A Schur complement for Rydberg atoms with blockade on a graph of five sites and six bonds

The bonds ⟨ij⟩ are 1–2, 1–3, 2–3, 2–4, 3–4, 4–5. Each atom is 0 or 1 (excited, at energy δ), and bonded atoms are never both excited. Each allowed flip has amplitude −g. Enclose the lowest eigenvalue E₀ for
  (a) g = 1 on site 4 and 2 elsewhere; δ = 2 on site 1, −6 on sites 2, 3 and −2 elsewhere
  (b) g = 2 on site 5 and 1 elsewhere; δ = 4 on site 5, −4 on sites 1, 4 and −6 elsewhere

Bounds, including intermediate ones, are rounded outwards (lower ones down, upper ones up). Percentages come from the rounded numbers as printed.

(a) No off-diagonal element is positive, so by Perron–Frobenius some ground state is nonnegative and has every symmetry. Up to the site permutation (2 3), the amplitudes (with their weights) are ψ₁ on 00000 (1), ψ₂ on 10000 (1), ψ₃ on 01000 (2), ψ₄ on 00010 (1), ψ₅ on 00001 (1), ψ₆ on 10010 (1), ψ₇ on 10001 (1), ψ₈ on 01001 (2). The weight w counts the configurations that share an amplitude. H is symmetric for the squared norm Σ wψ², and ⟨H⟩ = Σ wψ(Hψ)/Σ wψ². On the amplitudes, H acts as
  (Hψ)₁ = −2ψ₂ − 4ψ₃ − ψ₄ − 2ψ₅
  (Hψ)₂ = −2ψ₁ + 2ψ₂ − ψ₆ − 2ψ₇
  (Hψ)₃ = −2ψ₁ − 6ψ₃ − 2ψ₈
  (Hψ)₄ = −ψ₁ − 2ψ₄ − 2ψ₆
  (Hψ)₅ = −2ψ₁ − 2ψ₅ − 2ψ₇ − 4ψ₈
  (Hψ)₆ = −ψ₂ − 2ψ₄
  (Hψ)₇ = −2ψ₂ − 2ψ₅
  (Hψ)₈ = −2ψ₃ − 2ψ₅ − 8ψ₈

Single out ψ₈, which has the lowest diagonal entry. Call its index a, and write Hₐₖ for the coefficient of ψₖ in (Hψ)ₐ. The block Q of the other amplitudes has no positive off-diagonal element. So for any positive vector u, it exceeds the diagonal matrix of the ratios dₖ = (Qu)ₖ/uₖ by a sum of squares. Eliminating those amplitudes then proves H ≥ E, if E is below every dₖ and Σₖ HₐₖHₖₐ/(dₖ − E) ≤ Hₐₐ − E. With u = (1, …, 1) the ratios are −9, −3, −8, −5, −6, −3, −4, and E = −11.03 passes:
  4/(−8 + 11.03) + 8/(−6 + 11.03) ≤ 2.9106 ≤ −8 + 11.03 = 3.03.

With u = (5, 2, 7, 1, 7, 1, 2) the ratios are −47/5, −11/2, −52/7, −9, −4, −4, −9, and E = −10.53 passes:
  4/(−52/7 + 10.53) + 8/(−4 + 10.53) ≤ 2.5149 ≤ −8 + 10.53 = 2.53.

For an upper bound, ψ = (8, 2, 13, 1, 13, 0, 3, 22) has Hψ = (−83, −18, −138, −10, −136, −4, −30, −228) and ⟨H⟩ = (−664 − 36 − 3588 − 10 − 1768 − 90 − 10032)/(64 + 4 + 338 + 1 + 169 + 9 + 968) ≤ −10.4236. Second-order perturbation theory, Hₐₐ − Σₖ HₐₖHₖₐ/(Hₖₖ − Hₐₐ), gives −8 − 2 − 4/3 ≈ −11.333, provably too low.

Hence −10.53 ≤ E₀ ≤ −10.4236, a gap of 4.4% of the trial energy's depth below the best unsymmetrized configuration (at −8). Numerically (uncertified) E₀ ≈ −10.4271, so the lower bound has 97% of the slack.

(b) Now
  (Hψ)₁ = −ψ₂ − 2ψ₃ − ψ₄ − 2ψ₅
  (Hψ)₂ = −ψ₁ − 4ψ₂ − ψ₆ − 2ψ₇
  (Hψ)₃ = −ψ₁ − 6ψ₃ − 2ψ₈
  (Hψ)₄ = −ψ₁ − 4ψ₄ − ψ₆
  (Hψ)₅ = −2ψ₁ + 4ψ₅ − ψ₇ − 2ψ₈
  (Hψ)₆ = −ψ₂ − ψ₄ − 8ψ₆
  (Hψ)₇ = −2ψ₂ − ψ₅
  (Hψ)₈ = −2ψ₃ − ψ₅ − 2ψ₈

Single out ψ₆. With u = (2, 4, 2, 3, 1, 2, 1) the ratios are −13/2, −11/2, −8, −14/3, −4, −9/2, −7, and E = −8.59 passes:
  1/(−11/2 + 8.59) + 1/(−14/3 + 8.59) ≤ 0.5786 ≤ −8 + 8.59 = 0.59.

With u = (3, 10, 2, 9, 1, 3, 1) the ratios are −25/3, −49/10, −17/2, −13/3, −7, −7, −7, and E = −8.52 passes:
  1/(−49/10 + 8.52) + 1/(−13/3 + 8.52) ≤ 0.5151 ≤ −8 + 8.52 = 0.52.

For an upper bound, ψ = (2, 8, 1, 7, 1, 30, 2, 0) has Hψ = (−19, −68, −8, −60, −2, −255, −17, −3) and ⟨H⟩ = (−38 − 544 − 16 − 420 − 2 − 7650 − 34)/(4 + 64 + 2 + 49 + 1 + 900 + 4) = −17/2 = −8.5. Second-order perturbation theory gives −8 − 1/4 − 1/4 = −8.5, within the bounds.

Hence −8.52 ≤ E₀ ≤ −8.5, a gap of 4.0% of the trial energy's depth below the best unsymmetrized configuration (at −8). Numerically E₀ ≈ −8.5057, so the lower bound has 72% of the slack.